Cutting a C₂₀H₁₄ hydrocarbon with two hexagons and two heptagons into fragments: lower bounds in the Hubbard model

The molecule is C₂₀H₁₄, with the SMILES C1=CC=C2C(=CC=C3C=CC4=CC=CC=C4C=C32)C=C1. Its 20 carbons, numbered in that order, have one π orbital each, and the 23 bonds are 1–2–…–18, 19–20, 1–20, 4–18, 5–19, 8–18 and 11–16. The Hamiltonian is H = −t Σ hᵢⱼ + U Σ nᵢ↑nᵢ↓, where hᵢⱼ = Σσ (c†ᵢσ cⱼσ + h.c.) hops along a bond. Here t = 1 and U = 6, so energies are in units of t.

We bound E₀, the lowest energy of this finite lattice model with 20 π electrons, using interacting pieces of at most seven atoms.

Bounds are rounded outwards (lower ones down, upper ones up). Gaps and percentages come from the printed numbers.

From above, the best determinant found, which breaks spin symmetry with |n↑ − n↓| up to 0.89, gives −6.855 and a matrix-product state of bond dimension 300 gives E₀ ≤ −9.153, with a hopping energy of −16.9. For a lower bound, put xᵢ = nᵢ − 1 and qᵢ = xᵢ²/2. Since Σxᵢ = 0, the on-site terms equal 6Σqᵢ, and any multiple μΣxᵢ can be subtracted. If H is cut into pieces, E₀ is at least the sum of their lowest eigenvalues, each taken over all electron numbers N and spins S (Anderson's bound).

Start with the stars (an atom and its neighbours). Each term is shared equally among those of the 20 pieces that contain it. Here μ = 0. Like pieces share a row.

piece | how many | N, S | energy ≥
−(1/2)(h₁₂ + h₂₃) + 2(q₁ + q₂ + q₃) | 5 | 3, 1/2 | −0.6181
−(1/2)(h₂₃ + h₃₄) + 2(q₂ + q₃) + (3/2)q₄ | 8 | 3, 1/2 | −0.6500
−(1/2)(h₃₄ + h₄₅ + h₄,₁₈) + 2q₃ + (3/2)(q₄ + q₅ + q₁₈) | 2 | 4, 1 | −0.9391
−(1/2)(h₄₅ + h₅₆ + h₅,₁₉) + (3/2)(q₄ + q₅) + 2(q₆ + q₁₉) | 4 | 4, 1 | −0.9086
−(1/2)(h₁₆,₁₇ + h₁₇,₁₈) + (3/2)(q₁₆ + q₁₈) + 2q₁₇ | 1 | 3, 1/2 | −0.6813

So E₀ ≥ −5×0.6181 − 8×0.6500 − 2×0.9391 − 4×0.9086 − 0.6813 = −14.4844. The pieces' ground states disagree: ⟨h₃₄⟩ is 0.88 in {3, 4, 5, 18} but 1.17 in {2, 3, 4} (the trial state has 0.81), and ⟨q₄⟩ is 0.069 in {4, 8, 17, 18} but 0.147 in {3, 4, 5, 18} (the trial state has 0.077). Moving a little of a term to the piece where it contributes the higher energy raises the sum.

The next table tunes the shares, then adds a free-electron piece that spans the whole graph (its minimum is −Σ|one-electron levels|), and then lets overlapping pieces trade terms Sᵢ·Sⱼ, xᵢxⱼ and longer hops that cancel in the sum. Each entry has its own tuned μ.

pieces | how many | atoms in each | equal | tuned | free piece | trades | gap/hopping energy | seconds
bonds | 23 | 2 | −25.03 | −24.92 | −20.66 | −20.66 | 68% | 6.6
stars | 20 | 3–4 | −14.49 | −11.97 | −11.97 | −11.89 | 16% | 11
connected triples | 32 | 3 | −15.91 | −13.81 | −13.81 | −13.78 | 27% | 16
hexagons and heptagons | 4 | 6–7 | −11.73 | −11.68 | −11.68 | −11.67 | 15% | 97
connected sets of four | 51 | 4 | −15.49 | −11.48 | −11.48 | −11.09 | 11% | 120
bonds with all their neighbours | 23 | 4–6 | −13.91 | −11.05 | −11.05 | −10.71 | 9.2% | 90

For the bonds with all their neighbours, the three steps remove 60%, 0% and 7% of the equal shares' gap. The connected sets of four end above the hexagons and heptagons, although the latter have up to seven atoms.

Here is a whole certificate on the hexagons and heptagons, with the shares from the column “tuned” rounded. Here μ = 0. A piece's slack is its mean in the trial state less its bound.

piece | copies | N, S | energy ≥ | slack
−(h₁₂ + h₁,₂₀ + h₂₃ + h₃₄ + h₅,₁₉ + h₁₉,₂₀) − 0.6h₄₅ + 6(q₁ + q₂ + q₃ + q₁₉ + q₂₀) + 2.1q₄ + 2.9q₅ | 1 | 7, 1/2 | −3.091 | 0.423
−0.4h₄₅ − (h₄,₁₈ + h₅₆ + h₆₇ + h₇₈) − 0.5h₈,₁₈ + 3.9q₄ + 3.1q₅ + 6(q₆ + q₇) + 3q₈ + 4q₁₈ | 1 | 6, 0 | −2.720 | 0.885
−(h₈₉ + h₉,₁₀ + h₁₀,₁₁ + h₁₆,₁₇ + h₁₇,₁₈) − 0.5h₈,₁₈ − 0.6h₁₁,₁₆ + 3q₈ + 6(q₉ + q₁₀ + q₁₇) + 3.2q₁₁ + 2.8q₁₆ + 2q₁₈ | 1 | 7, 1/2 | −3.189 | 0.868
−(h₁₁,₁₂ + h₁₂,₁₃ + h₁₃,₁₄ + h₁₄,₁₅ + h₁₅,₁₆) − 0.4h₁₁,₁₆ + 2.8q₁₁ + 6(q₁₂ + q₁₃ + q₁₄ + q₁₅) + 3.2q₁₆ | 1 | 6, 0 | −2.677 | 0.347

So E₀ ≥ −3.091 − 2.720 − 3.189 − 2.677 = −11.677. The slacks add up to 2.523, which is this certificate's gap up to rounding, and 35% of that lies in the piece on {4, 5, 6, 7, 8, 18}. The best entry in the table of all the cuts gives −10.71 ≤ E₀ ≤ −9.153.